Casimir bounds for Mn₆Ni₅ as an 11-site fragment of the face-centred cubic lattice

Sites 1, 3, 6, 7, 11 are Ni²⁺ (s = 1); sites 2, 4, 5, 8, 9, 10 are Mn²⁺ (s = 5/2). H = Σ J Sᵢ·Sⱼ over 20 bonds (model values, cm⁻¹):
J = 8 on 1–2, 2–3, 2–6, 3–4, 3–5, 3–8, 3–9, 3–10, 4–6, 5–6, 7–8, 8–11, 9–11, 10–11
J = 4 on 2–4, 2–5, 4–9, 5–10, 8–9, 8–10
Bound E₀, the lowest of its 1.1×10⁷ energies, by splitting H into solvable pieces.

Bounds, including those in the coupled state's steps, are rounded outwards (lower ones down, upper ones up). Gaps, the slack and its shares come from the printed numbers.

If H is a sum of pieces, E₀ is at least the sum of their lowest eigenvalues. S(A) sums the spins on the sites A, so S(A)² = Σ s(s+1) + 2Σ Sᵢ·Sⱼ. Two such spins of sizes a and b, coupled to c (written a ⊗ b → c), have S(A)·S(B) = [c(c+1) − a(a+1) − b(b+1)]/2. Images are under the 4 symmetries generated by (4 5)(9 10) and (1 7)(2 8)(4 9)(5 10)(6 11).

Minimizing each bond, E₀ ≥ −14×8×1×(5/2 + 1) − 6×4×(5/2)×(5/2 + 1) = −602. That would need S₂·S(1,3,4,5,6) = −3×3.5 − 2×8.75 = −28, below its minimum −22.5.

A star is a site with some of its neighbours. A linear program shares the couplings among stars:
  6 S₃·S(2,4,5,8,9,10) ≥ −6×1×(15 + 1) = −96
  2 S₂·S(1,3,4,5,6) ≥ −2×(5/2)×(8 + 1) = −45; likewise S₈·S(3,7,9,10,11)
  2 S₄·S(2,3,6,9) ≥ −2×(5/2)×(7 + 1) = −40; likewise S₅·S(2,3,6,10), S₉·S(3,4,8,11) and S₁₀·S(3,5,8,11)
  6 S₆·S(2,4,5) ≥ −6×1×(15/2 + 1) = −51; likewise S₁₁·S(8,9,10)
  6 S₁·S₂ ≥ −6×1×(5/2 + 1) = −21; likewise S₇·S₈
Pairs in several pieces get their full J: 6 + 2 = 8 on 1–2, 2–3, 2–6, 3–4, 4–6; 2×2 = 4 on 2–4, 4–9 (and pairs equivalent by symmetry). So E₀ ≥ −96 − 2×45 − 4×40 − 2×51 − 2×21 = −490. No weights do better: ⟨Sᵢ·Sⱼ⟩ = −3.5 on 1–2, 2–6, 7–8, 8–11; −2.5 on 2–3, 3–8, 4–6, 5–6, 9–11, 10–11; −6.5 on 2–4, 2–5, 8–9, 8–10; −2.75 on 3–4, 3–5, 3–9, 3–10; −8.25 on 4–9, 5–10 obeys all such inequalities at this energy. But it makes S(3,4,9)² = 19.5 + 2×(−2×2.75 − 8.25) = −8, below its minimum 0.

Adding triangles:
  8 S₆·S(2,4,5) ≥ −8×1×(15/2 + 1) = −68; likewise S₁₁·S(8,9,10)
  2 S(2,3,4)² ≥ 0; likewise S(2,3,5)², S(3,8,9)² and S(3,8,10)²
  2 S(3,4,9)² ≥ 0; likewise S(3,5,10)²
  8 S₁·S₂ ≥ −8×1×(5/2 + 1) = −28; likewise S₇·S₈
Pairs in several pieces get their full J: 2×4 = 8 on 2–3, 3–4 (and pairs equivalent by symmetry). Subtract the squares' s(s+1) terms, 12×2 + 24×8.75 = 234. So E₀ ≥ −2×68 − 2×28 − 234 = −426. Bicliques such as S(3,6)·S(2,4,5) gain nothing.

S(A)², S(B)² and S(A)·S(B) commute, so mixed pieces are solvable too, bonded or not:
  −0.6 S₂·S(3,8,9,10) + 0.2 S(3,8,9,10)² is least at 5/2 ⊗ 7/2 → 6: −0.6×8.75 + 0.2×15.75 = −2.1 [2 images]
  2.9 S₃·S(2,4,8,9) + 0.3 S(2,4,8,9)² is least at 1 ⊗ 4 → 3: 2.9×(−5) + 0.3×20 = −8.5 [2 images]
  1.2 S(2,9)·S(3,4) + 1.4 S(3,4)² is least at 5 ⊗ 5/2 → 5/2: 1.2×(−15) + 1.4×8.75 = −5.75 [4 images]
  8 S₆·S(2,4,5) + 0.9 S(2,4,5)² is least at 1 ⊗ 7/2 → 5/2: 8×(−4.5) + 0.9×15.75 = −21.825 [2 images]
  0.7 S₃·S(4,9) + 0.5 S(4,9)² is least at 1 ⊗ 1 → 0: 0.7×(−2) + 0.5×2 = −0.4 [2 images]
  8 S₁·S₂ ≥ −8×1×(5/2 + 1) = −28; likewise S₇·S₈
  −2.2 S₄·S₅ ≥ −2.2×(5/2)×(5/2) = −13.75; likewise S₉·S₁₀
Pairs in several pieces get their full J: 2×2.9 + 2×1.2 + 0.4 − 0.6 = 8 on 2–3; 1.8 + 1.2 + 0.6 + 0.4 = 4 on 2–4; 2×0.6 − 2×0.6 = 0 on 2–8; 0.6 − 0.6 = 0 on 2–9; 2.9 + 2.8 + 1.2 + 0.7 + 0.4 = 8 on 3–4; 1.8 + 0.4 − 2.2 = 0 on 4–5; 2×1.2 + 1 + 0.6 = 4 on 4–9 (and pairs equivalent by symmetry). Subtract the squares' s(s+1) terms, 16.6×8.75 + 6×2 = 157.25. So E₀ ≥ −2×2.1 − 2×8.5 − 4×5.75 − 2×21.825 − 2×0.4 − 2×28 − 2×13.75 − 157.25 = −329.4.

Any state's mean energy bounds E₀ from above. A collinear state with 2, 6, 7, 9, 10 down frustrates 2–6, 3–4, 3–5, 3–8, 8–11 and gives −6×25 − 9×20 + 5×20 = −230. In a coupled state Sᵢ acts as gᵢS(A) (projection theorem), with g = 1 at first. Joining A to B adds the energy K times the product S(A)·S(B), where K = Σ J gᵢgⱼ over the bonds between them:
  Align S(4,5) to 5: g = 1/2.
  Align S(9,10) to 5: g = 1/2.
  S(9,10) with S₁₁, 5 ⊗ 1 → 4: product (20 − 30 − 2)/2 = −6, K = 2×8×(1/2) = 8, energy −48; g scales by (30 − 6)/20 = 6/5 and −1/5.
  S₇ with S₈, 1 ⊗ 5/2 → 3/2: product (3.75 − 2 − 8.75)/2 = −3.5, K = 8, energy −28; g scales by (2 − 3.5)/3.75 = −2/5 and 7/5.
  S₁ with S₂, 1 ⊗ 5/2 → 3/2: product (3.75 − 2 − 8.75)/2 = −3.5, K = 8, energy −28; g scales by (2 − 3.5)/3.75 = −2/5 and 7/5.
  S(1,2) with S(9,10,11), 3/2 ⊗ 4 → 11/2: product (35.75 − 3.75 − 20)/2 = 6, K = 0, energy 0; g scales by (3.75 + 6)/35.75 = 3/11 and 8/11.
  S(4,5) with S₆, 5 ⊗ 1 → 4: product (20 − 30 − 2)/2 = −6, K = 2×8×(1/2) = 8, energy −48; g scales by (30 − 6)/20 = 6/5 and −1/5.
  S(4,5,6) with S(7,8), 4 ⊗ 3/2 → 11/2: product (35.75 − 20 − 3.75)/2 = 6, K = 0, energy 0; g scales by (20 + 6)/35.75 = 8/11 and 3/11.
  S(1,2,9,10,11) with S(4…8), 11/2 ⊗ 11/2 → 3: product (12 − 35.75 − 35.75)/2 = −29.75, K = 4×4×(21/55)×(24/55) + 2×8×(−8/55)×(21/55) + 2×4×(24/55)×(24/55) = 9984/3025, energy < −98.189; g scales by 1/2 and 1/2.
  S(1,2,4…11) with S₃, 3 ⊗ 1 → 2: product (6 − 12 − 2)/2 = −4, K = 2×8×(21/110) + 4×8×(12/55) = 552/55, energy −2208/55.
So E₀ ≤ −2×48 − 2×28 − 98.189 − 2208/55 < −290.33, with S = 2.

method | certified E₀ | relative gap to −303.62
20 bonds | ≥ −602.00 | 98.3%
+ 161 stars | ≥ −490.00 | 61%
+ 10 triangles | ≥ −426.00 | 40%
+ 18 bicliques | ≥ −426.00 | 40%
16 pieces as above | ≥ −329.40 | 8.5%
best mixed pieces found on pairs, ≤ 6 connected sites, stars or bicliques (0.4 s) | ≥ −321.92 | 6.0%
SDP, ⟨O†O⟩ ≥ 0 for O linear in the spins (22 moments, <0.1 s) | ≥ −395.81 | 30%
SDP, O quadratic (500 moments, 0.6 s) | ≥ −306.79 | 1.0%
collinear | ≤ −230.00 | 24%
coupled | ≤ −290.33 | 4.4%
matrix-product state (80 multiplets kept, S = 1, 2 s) | ≤ −303.62 | 0

Uncertified ⟨Sᵢ·Sⱼ⟩, averaged over images, in the matrix-product state (coupled state in brackets): −3.36 (−3.50) on 1–2, −1.50 (−0.76) on 2–3, −5.06 (−4.96) on 2–4, 0.82 (1.65) on 2–6, −0.57 (−0.87) on 3–4, −2.70 (−3.00) on 4–6, −6.70 (−5.66) on 4–9. The last split's slack, −303.62 + 329.4 = 25.78, divides among its pieces by how far their means in that state (from unrounded correlations) exceed their minima:
piece | mean | minimum | share with images
1.2 S(2,9)·S(3,4) + 1.4 S(3,4)² | −3.13 | −5.75 | 41%
2.9 S₃·S(2,4,8,9) + 0.3 S(2,4,8,9)² | −6.7 | −8.5 | 14%
0.7 S₃·S(4,9) + 0.5 S(4,9)² | 1.26 | −0.4 | 13%
8 S₆·S(2,4,5) + 0.9 S(2,4,5)² | −20.33 | −21.825 | 12%
−0.6 S₂·S(3,8,9,10) + 0.2 S(3,8,9,10)² | −1.0 | −2.1 | 9%
8 S₁·S₂ | −26.9 | −28 | 9%
−2.2 S₄·S₅ | −13.27 | −13.75 | 4%
Rounding makes the shares total 102%.